Slowest relaxation of exchange of single quanta between equally spaced levels

N particles react by
A + C ⇌ 2B, k = 1 forward, 2 back
A + D ⇌ B + C, k = 1 forward, 2 back
A + E ⇌ B + D, k = 2 forward, 12 back
B + D ⇌ 2C, k = 1 forward, 1 back
B + E ⇌ C + D, k = 1 forward, 3 back
C + E ⇌ 2D, k = 2 forward, 6 back
at rates k·nn′/N, or k·n(n − 1)/N for like reactants. Bound the master equation's least nonzero decay rate Δ, over all compositions, as N → ∞.

All bounds are rounded outwards (lower ones down, upper ones up). The percentage width comes from the printed bounds.

Write dp/dt = −Hp/N. Detailed balance holds at A:B:C:D:E = 2:1:1:1:3, so H is similar to a sum of positive terms hᵢⱼ, one for each pair of particles. It conserves n(B) + 2n(C) + 3n(D) + 4n(E). Two particles: H = [[1,−4], [−1,4]] on AC,BB; H = [[1,−2], [−1,2]] on AD,BC; H = [[2,−12,0], [−2,13,−2], [0,−1,2]] on AE,BD,CC; H = [[1,−3], [−1,3]] on BE,CD; H = [[2,−12], [−2,12]] on CE,DD; and H = 0 on any other pair. So a pair term has norm 15.

Upper bounds. The fractions obey a′ = −ac − ad − 2ae + 2b² + 2bc + 12bd, b′ = 2ac + ad + 2ae − 4b² − 2bc − 13bd − be + c² + 3cd, c′ = −ac + ad + 2b² − 2bc + 2bd + be − 2c² − 3cd − 2ce + 6d², d′ = −ad + 2ae + 2bc − 13bd + be + c² − 3cd + 4ce − 12d², e′ = −2ae + 12bd − be + 3cd − 2ce + 6d². Near an equilibrium, linear observables are eigenfunctions up to an error of order 1/√N, so each nonzero eigenvalue x of the linearized dynamics is at least Δ. Among the species present, its matrix is minus the Jacobian. For absent species it is instead minus the rate matrix of one such particle in that background, which counts as lost when a reaction leaves two of them. A search for equilibria with low x gave these examples. By composition A:B:C:D:E,
1:0:0:0:0 has [[0,0,0,0,0], [0,0,0,0,0], [0,0,1,0,0], [0,0,0,1,0], [0,0,0,0,2]], x²(x − 1)²(x − 2) = 0, so Δ ≤ 1.
0:0:0:0:1 has [[2,0,0,0,0], [0,1,0,0,0], [0,0,2,0,0], [0,0,0,0,0], [0,0,0,0,0]], x²(x − 1)(x − 2)² = 0, so Δ ≤ 1.
864:72:12:2:1 has [[16,−336,720,0,1728], [−28,627,−1614,36,−1656], [10,−269,1064,−996,−48], [0,1,−166,1884,−1848], [2,−23,−4,−924,1824]]/951, so Δ ≤ 0.7127.
2:1:1:1:3 has [[8,−18,0,−10,4], [−9,26,−7,8,−3], [0,−7,17,−13,1], [−5,8,−13,42,−9], [6,−9,3,−27,7]]/8, x²(64x³ − 800x² + 2788x − 2795) = 0, so Δ ≤ 1.792.
1:1:2:4:24 has [[54,−56,−1,−11,2], [−56,88,−16,6,−1], [−2,−32,71,−45,3], [−44,24,−90,116,−11], [48,−24,36,−66,7]]/32, x²(8192x³ − 86016x² + 260504x − 208103) = 0, so Δ ≤ 1.261.

Lower bounds. H² sums products of pair terms that coincide (≥ 0), share one particle (T) or are disjoint (R ≥ 0). If T + tR ≥ κH for n particles and some fixed t, averaging over the n-subsets of N particles gives T + tR(n − 3)/(N − 3) ≥ κH(N − 2)/(n − 2). For large N the left side is at most H², so Δ ≥ κ/(n − 2). For n = 3, κ is the least generalized eigenvalue away from the zero mode. On the classes of connected states on which H acts:
AAC,ABB: H = [[2,−4], [−2,4]], T = [[2,−4], [−2,4]], κ = 1
AAD,ABC,BBB: H = [[2,−2,0], [−2,3,−12], [0,−1,12]], T = [[2,−4,24], [−4,14,−120], [2,−10,96]], κ² − 9κ + 6 = 0, κ = (9 − √57)/2
AAE,ABD,ACC,BBC: H = [[4,−12,0,0], [−4,14,−2,−4], [0,−1,4,−4], [0,−1,−2,8]], T = [[8,−36,0,48], [−12,52,2,−68], [0,1,10,−24], [4,−17,−12,44]], 3κ³ − 26κ² + 35κ + 22 = 0, κ = −0.4617
ABE,ACD,BBD,BCC: H = [[3,−3,−24,0], [−1,5,−4,−4], [−2,−1,30,−2], [0,−1,−2,6]], T = [[28,12,−420,36], [4,16,−88,−24], [−35,−22,546,−38], [3,−6,−38,26]], 15κ³ − 350κ² + 1435κ − 728 = 0, κ = 0.5901
ACE,ADD,BBE,BCD,CCC: H = [[5,−12,−4,−12,0], [−2,14,0,−2,0], [−1,0,6,−3,0], [−2,−2,−2,18,−6], [0,0,0,−1,6]], T = [[16,−36,0,−60,0], [−6,50,12,−34,12], [0,18,18,−48,18], [−10,−34,−32,151,−54], [0,2,2,−9,24]], 55κ⁴ − 944κ³ + 5084κ² − 10419κ + 6468 = 0, κ = 1.093
ADE,BCE,BDD,CCD: H = [[3,−2,−24,0], [−1,5,−12,−6], [−2,−2,38,−2], [0,−1,−2,8]], T = [[28,38,−600,36], [19,19,−312,−30], [−50,−52,962,−50], [3,−5,−50,44]], 43κ³ − 1240κ² + 3407κ + 10726 = 0, κ = −1.839
AEE,BDE,CCE,CDD: H = [[4,−12,0,0], [−4,14,−2,−6], [0,−1,6,−12], [0,−1,−4,18]], T = [[8,−36,0,72], [−12,53,14,−144], [0,7,24,−114], [4,−24,−38,186]], 5κ³ − 63κ² + 81κ + 122 = 0, κ = −0.8727
BEE,CDE,DDD: H = [[2,−3,0], [−2,5,−36], [0,−2,36]], T = [[2,−9,108], [−6,63,−972], [4,−54,864]], κ² − 25κ + 18 = 0, κ = (25 − √553)/2
CEE,DDE: H = [[4,−12], [−4,12]], T = [[8,−24], [−8,24]], κ = 2
That proves nothing.
For n = 4, t = 1, κ is the least generalized eigenvalue away from the zero mode. On the worst classes of connected states on which H acts:
AAAE,AABD,AACC,ABBC,BBBB: H = [[6,−12,0,0,0], [−6,15,−2,−4,0], [0,−1,6,−4,0], [0,−2,−4,9,−24], [0,0,0,−1,24]], T + R = [[24,−72,0,48,0], [−36,106,4,−76,96], [0,2,28,−36,96], [12,−38,−36,92,−672], [0,2,4,−28,480]], 2κ⁴ − 67κ³ + 598κ² − 1344κ − 704 = 0, κ = −0.4353
the 8 states connected to AAEE: κ = −0.6428
ADEE,BCEE,BDDE,CCDE,CDDD: H = [[5,−2,−24,0,0], [−1,8,−12,−6,0], [−4,−4,39,−2,−9], [0,−2,−2,12,−36], [0,0,−1,−4,45]], T + R = [[64,76,−672,36,216], [38,56,−360,−72,324], [−112,−120,1116,−12,−648], [6,−24,−12,218,−1530], [4,12,−72,−170,1638]], 343κ⁴ − 24073κ³ + 463788κ² − 1549380κ − 3625296 = 0, κ = −1.556
AEEE,BDEE,CCEE,CDDE,DDDD: H = [[6,−12,0,0,0], [−6,15,−2,−6,0], [0,−1,10,−12,0], [0,−2,−8,20,−72], [0,0,0,−2,72]], T + R = [[24,−72,0,72,0], [−36,108,28,−162,432], [0,14,80,−186,864], [12,−54,−124,432,−5616], [0,4,16,−156,4320]], 7κ⁴ − 552κ³ + 8106κ² − 24496κ − 22752 = 0, κ = −0.7389
That proves nothing.

Lower bounds on Δ as n grows. Knabe's version uses only the n-particle gap ε and the pair term's norm, and the other columns are κ/(n − 2):
n | largest matrix | gap ε of H ≥ | Knabe (ε − 15)/(n − 2) | t = 0 | t = 1 | t = 100 | seconds
3 | 5 | 2.715 | none | fails (≈ −1.8) | fails (≈ −1.8) | fails (≈ −1.8) | 0.03
4 | 8 | 3.34 | none | fails (≈ −0.99) | fails (≈ −0.78) | fails (≈ −0.18) | 0.04
5 | 12 | 3.931 | none | fails (≈ −0.53) | fails (≈ −0.23) | fails (≈ −0.011) | 0.06
7 | 24 | 5.113 | none | fails (≈ −0.067) | 0.137 | 0.181 | 0.2
10 | 55 | 6.996 | none | 0.229 | 0.303 | 0.336 | 0.5
15 | 150 | 10.43 | none | 0.392 | 0.451 | 0.472 | 2

So 0.472 ≤ Δ ≤ 0.7127, a width of 34% of the upper bound. A worst state (uncertified) at n = 15, t = 100 has mean composition 88:6:1:2:3%, against 91:8:1:<1:<1% for the best equilibrium above.